Bounds on the lowest ²Σ⁺ and ⁴Π levels of BeLiHe⁶⁺ (line, R = 0.5 bohr)

Three electrons move in the continuum around fixed nuclei: Li, Be and He lie on a line in that order, with spacing R, where R = 0.5. In atomic units Ĥ = h₁ + h₂ + h₃ + 1/r₁₂ + 1/r₁₃ + 1/r₂₃, with h = −∇²/2 − 3/r_Li − 4/r_Be − 2/r_He. Energies omit the nuclear repulsion, 8/0.5 + 12/0.5 + 6/1 = 46. The point group is C∞v, of whose rotations about the z axis only multiples of 45° are used to sort the states. In each of the sectors ²Σ⁺ (totally symmetric) and ⁴Π (transforming like x), the levels are E₀ ≤ E₁ ≤ …, with each multiplet counted once. Enclose E₀.

Bounds are rounded outwards (lower ones and ρ down, upper ones up). Percentage gaps come from the printed numbers.

The simplest bound unites the centres. With the hydrogen-like g_A = −∇²/2 − 9/r_A, h = (1/3)g_Li + (4/9)g_Be + (2/9)g_He, so dropping the repulsion and filling each g's shells gives at least −91.125 for doublets (1s² 2s) and −60.75 for quartets (1s 2s 2p). The states of h below −1.99 are counted by the eigenvalues above 1 of its Birman–Schwinger kernel. Expanding that in 1950 Sturmians, with a bound on the rest, shows that eigenvalue number 31 is at most 0.941, so there are only 30: 10×σ + 6×π + 3×δ + φ. Gaussian orbitals |i⟩ approximate those, and 5×σ + 3×π + δ more allow for correlation. Bounds on their residuals prove h ≥ Σ eᵢ|i⟩⟨i| − 1.99(1 − P), where P projects on all 43. These are the main ones used below, with their radius about the centre of charge, their mean inverse distance from each kind of centre (which shows where they sit) and their e:

orbital | √⟨r²⟩ | ⟨1/r_Li⟩ | ⟨1/r_Be⟩ | ⟨1/r_He⟩ | e
1σ | 0.392 | 2.35 | 4.12 | 1.86 | −18.017
2σ | 0.643 | 2.75 | 2.01 | 1.97 | −11.153
1π | 0.804 | 1.38 | 1.61 | 1.25 | −7.709
3σ | 0.955 | 1.30 | 1.91 | 1.67 | −7.313
4σ | 1.1 | 1.30 | 1.11 | 1.26 | −5.270
2π | 1.3 | 1.00 | 0.98 | 1.00 | −4.553
5σ | 1.5 | 1.01 | 0.90 | 0.86 | −4.516
1δ | 1.4 | 0.82 | 0.88 | 0.79 | −4.085
3π | 1.8 | 0.73 | 0.81 | 0.69 | −3.777
1φ | 2.2 | 0.52 | 0.53 | 0.51 | −2.438

Without repulsion a configuration has its bare energy, the sum of its e. Bazley's projection restores part of the repulsion: by Cauchy–Schwarz, 1/r₁₂ is at least the operator that is (Q r₁₂ Q)⁻¹ on a set Q of orbital pairs and 0 elsewhere. One use of it is to split Ĥ into pairs, as half the sum of hᵢ + hⱼ + 2/rᵢⱼ. Each term is then above −26.363 (³Σ⁺) as a triplet and −31.401 (¹Σ⁺) as a singlet. That gives (3/4)(−26.363 − 31.401) ≥ −43.323 for doublets, which have on average 3/2 pairs of each kind, and (3/2)(−26.363) ≥ −39.545 for quartets, whose three pairs are all triplets. With the three projected repulsions kept together, a state with an electron outside P is only known to lie above the other two electrons' bound plus that electron's −1.99. That is a ceiling on the bounds, at −33.646 − 1.99 = −35.636 for doublets and −27.742 − 1.99 = −29.732 for quartets. With all pairs in Q, the sectors with the lowest bounds are:

sector | lowest configuration | bare | configurations | E₀ ≥
²Σ⁺ | (1σ)² 2σ | −18.017 − 18.017 − 11.153 = −47.187 | 2990 | −41.720
²Π | (1σ)² 1π | −18.017 − 18.017 − 7.709 = −43.743 | 4382 | −38.755
²Δ | (1σ)² 1δ | −18.017 − 18.017 − 4.085 = −40.119 | 3284 | −36.199
²Φ | (1σ)² 1φ | −18.017 − 18.017 − 2.438 = −38.472 | 2238 | ceiling
⁴Π | 1σ 2σ 1π | −18.017 − 11.153 − 7.709 = −36.879 | 2070 | −33.054
⁴Σ⁺ | 1σ 2σ 3σ | −18.017 − 11.153 − 7.313 = −36.483 | 1265 | −32.940
⁴Δ | 1σ 2σ 1δ | −18.017 − 11.153 − 4.085 = −33.255 | 1523 | −30.336
⁴Σ⁻ | 1σ (1π)² | −18.017 − 7.709 − 7.709 = −33.435 | 1020 | −29.868
⁴Φ | 1σ 2σ 1φ | −18.017 − 11.153 − 2.438 = −31.608 | 1030 | ceiling

The next bare energies in ²Σ⁺ are (1σ)² 3σ at −43.347, (1σ)² 4σ at −41.304 and (1σ)² 5σ at −40.550. The next bare energies in ⁴Π are 1σ 2σ 2π at −33.723, 1σ 1π 3σ at −33.039 and 1σ 2σ 3π at −32.947. With Q limited to pairs of the lowest orbitals (58 s in all), the ceiling and the first two levels' bounds are:

orbitals | ²Σ⁺ ceiling | E₀ ≥ | E₁ ≥ | ⁴Π ceiling | E₀ ≥ | E₁ ≥
2 | −35.984 | −42.394 | −41.308 | −29.890 | −35.610 | −33.041
4 | −35.967 | −42.376 | −41.291 | −29.890 | −33.425 | −32.454
5 | −35.880 | −42.235 | −39.161 | −29.846 | −33.370 | −32.410
8 | −35.878 | −42.206 | −39.058 | −29.839 | −33.337 | −31.627
13 | −35.864 | −42.145 | −39.026 | −29.819 | −33.265 | −30.802
18 | −35.845 | −42.116 | −38.958 | −29.813 | −33.255 | −30.783
30 | −35.832 | −42.086 | −38.926 | −29.804 | −33.227 | −30.749
37 | −35.803 | −42.017 | −38.879 | −29.796 | −33.160 | −30.707
43 | −35.636 | −41.720 | −38.583 | −29.732 | −33.054 | −30.625

For a normalized ψ of K symmetrized correlated Gaussians, λ = ⟨Ĥ⟩ is an upper bound and r = (Ĥ − λ)ψ is the residual. If λ < ρ ≤ E₁, then (Ĥ − E₀)(Ĥ − ρ) ≥ 0, which gives Temple's E₀ ≥ λ − ‖r‖²/(ρ − λ). Even with half its kinetic energy, h is certified to stay above −27. So with T the electrons' kinetic energy and any s > 0, Ĥ + c ≥ (T + s)/2 for c = 81 + s/2. Dividing the product by Ĥ + c discounts the residual's short wavelengths, and gives the weighted bound E₀ ≥ λ − μ(ρ + c)/(ρ − λ) for a certified μ ≥ 2⟨r|(T + s)⁻¹|r⟩. Both norms are rounded up far enough to cover the rounding of λ.

²Σ⁺ has ρ = −38.59, s = 20 and c = 91:

K | λ | ‖r‖² | μ | Temple's bound | weighted bound | seconds
4 | −40.231 | 184 | 1.60 | −152.4 | −91.332 | 0.3
8 | −40.933 | 150 | 0.853 | −105.0 | −60.014 | 0.6
16 | −41.250 | 102 | 0.384 | −79.6 | −48.816 | 1.6
32 | −41.397 | 70.6 | 0.155 | −66.6 | −44.292 | 4.0
64 | −41.458 | 38.5 | 0.0453 | −54.9 | −42.286 | 13
128 | −41.473 | 24.3 | 0.0138 | −49.91 | −41.724 | 40
256 | −41.4789 | 10.7 | 0.00257 | −45.19 | −41.5256 | 160

In the last row ρ − λ = 2.8889, so the weighted bound subtracts 0.00257·52.41/2.8889 ≤ 0.0467.

⁴Π has ρ = −30.63, s = 20 and c = 91 (its Gaussians also reach ⁴Φ, which Bazley's bound puts above −29.732):

K | λ | ‖r‖² | μ | Temple's bound | weighted bound | seconds
2 | −31.329 | 127 | 2.04 | −213.1 | −207.517 | 0.1
4 | −32.150 | 116 | 1.08 | −108.5 | −75.045 | 0.3
8 | −32.648 | 93.5 | 0.532 | −79.0 | −48.564 | 0.8
16 | −32.870 | 69.1 | 0.216 | −63.8 | −38.692 | 2.6
32 | −32.963 | 44.0 | 0.0724 | −51.9 | −34.837 | 8.1
64 | −32.992 | 22.6 | 0.0210 | −42.57 | −33.529 | 26
128 | −32.999 | 12.2 | 0.00548 | −38.15 | −33.139 | 89

In the last row ρ − λ = 2.369, so the weighted bound subtracts 0.00548·60.37/2.369 ≤ 0.140.

Here are the lower bounds together. In brackets is each one's gap to the best upper bound, relative to the ionization energy (the ion's ground energy, from a separate trial function, less this level's upper bound: −33.486 + 41.478 = 7.992 for ²Σ⁺) and the mean electron repulsion (3.705 for ⁴Π).

method | ²Σ⁺ | ⁴Π
united centres | −91.125 (621%) | −60.75 (749%)
bare | −47.187 (71%) | −36.879 (105%)
pairs | −43.323 (23%) | −39.545 (177%)
Bazley, 43 orbitals | −41.720 (3.0%) | −33.054 (1.5%)
Temple | −45.19 (46%) | −38.15 (139%)
weighted | −41.5256 (0.58%) | −33.139 (3.8%)
E₀ ∈ | [−41.5256, −41.4789] | [−33.054, −32.999]

⁴Π − ²Σ⁺ is in [8.4249, 8.5266], and the first row whose bound on ⁴Π proves that order is "bare". Adding 46 for the centres puts ²Σ⁺ above 4.474, at least 22.571 above separated ground-state Be²⁺ + Li²⁺ + He²⁺ (at most −(4 − 5/16)² − 9/2 ≤ −18.097, by a screened 1s² trial function). Adding 46 for the centres puts ⁴Π above 12.946, at least 27.446 above separated ground-state Be³⁺ + Li²⁺ + He⁺ (−8 − 9/2 − 2 = −14.5). The lowest doublet is ²Σ⁺, as the same methods give ²Π ≥ −38.755, ²Δ ≥ −36.199 and at least −35.636 in every other sector. The lowest quartet is ⁴Π, as the same methods give ⁴Σ⁺ ≥ −32.940, ⁴Δ ≥ −30.336, ⁴Σ⁻ ≥ −29.868 and at least −29.732 in every other sector. The last trial functions have these means, which are not bounds (Σ runs over the electrons or their pairs, and equivalent centres are averaged):

state | kinetic energy | r₁₂ | Σ1/rᵢⱼ | Σ1/r_Li | Σ1/r_Be | Σ1/r_He
²Σ⁺ | 24.003 | 0.724 | 5.418 | 7.150 | 9.534 | 5.657
⁴Π | 21.182 | 0.957 | 3.705 | 6.211 | 7.326 | 4.974